Rearrangement and entropy for a lopsided well

(a) A particle on the line has H = −d²/dx² + v (ħ²/2m = 1), with v = 81x⁴/16 for x < 0 and v = 16x⁴ for x > 0. Enclose its lowest energy E₀.
(b) As in (a), with v = 256x⁴ in place of 16x⁴.

Bounds are rounded outwards (lower ones down, upper ones up), and Γ(5/4) is rounded up. Gaps and percentages come from the rounded numbers as printed.

(a) The set v < s⁴ has the length 2s/3 + s/2 = 7s/6, as it has for V = 20736x⁴/2401. Symmetric decreasing rearrangement of ψ raises neither the kinetic nor the potential energy when v is replaced by V, so V's ground level is below E₀. V's ground state is even, so work on x > 0. For real W(x), integrating ‖ψ′ + Wψ‖² by parts gives −d²/dx² + V = A†A + U, with A = d/dx + W and U = V + W′ − W² (W(0) = 0 leaves no boundary term). As A†A ≥ 0, E₀ ≥ inf U, and a number lies under U if the difference can be written with no negative term. With W = ax, U = 20736x⁴/2401 − a²x² + a, and inf U is largest near a = 2.05. For W = 2x,
  W′ = 2 and W² = 4x²
  U = 20736x⁴/2401 − 4x² + 2
  U − 3/2 = 20736x⁴/2401 − 4x² + 1/2 = 8(x² − 1/4)² + 1528x⁴/2401 ≥ 0
so E₀ ≥ 3/2 = 1.5.

The logarithmic Sobolev inequality and Gibbs's principle give βE₀ ≥ 1 + ln(√(πβ)/Z), where Z = ∫e^(−βv). Here Z = (7/6)Γ(5/4)/β^(1/4), with Γ(5/4) ≤ 0.907. At β = 3/8, the entropy bound is E₀ ≥ [1 + (3/4)ln(3/8) + ln((6/7)√π/0.907)]/(3/8) > 2.080.

Join exp(−x²/(2α²)) on the left to exp(−x²/(2δ²)) on the right. The joined Gaussian has the energy 1/(2αδ) + (243α⁵/64 + 12δ⁵)/(α + δ), and α = 2/3 and δ = 1/2 give E₀ ≤ 3/2 + 3/4 = 9/4 = 2.25.

So 2.080 ≤ E₀ ≤ 2.250, a gap of 7.8% of the zero-point energy. Numerically (uncertified) E₀ ≈ 2.1830. On the same scale the lower bounds 1.500 and 2.080 miss it by 31% and 4.7%, and the upper by 3.1%.

(b) The set v < s⁴ has the length 2s/3 + s/4 = 11s/12, as it has for V = 331776x⁴/14641. With W = ax, U = 331776x⁴/14641 − a²x² + a, and inf U is largest near a = 2.83. For W = 3x,
  W′ = 3 and W² = 9x²
  U = 331776x⁴/14641 − 9x² + 3
  U − 21/10 = 331776x⁴/14641 − 9x² + 9/10 = (45/2)(x² − 1/5)² + 4707x⁴/29282 ≥ 0
so E₀ ≥ 21/10 = 2.1.

Here Z = (11/12)Γ(5/4)/β^(1/4), with Γ(5/4) ≤ 0.907. At β = 1/4, the entropy bound is E₀ ≥ [1 + (3/4)ln(1/4) + ln((12/11)√π/0.907)]/(1/4) > 2.86.

The joined Gaussian has the energy 1/(2αδ) + (243α⁵/64 + 192δ⁵)/(α + δ), and α = 2/3 and δ = 1/3 give E₀ ≤ 9/4 + 209/162 = 1147/324 < 3.55.

So 2.86 ≤ E₀ ≤ 3.55, a gap of 22% of the zero-point energy. Numerically (uncertified) E₀ ≈ 3.114. On the same scale the lower bounds 2.10 and 2.86 miss it by 33% and 8.2%, and the upper by 14%.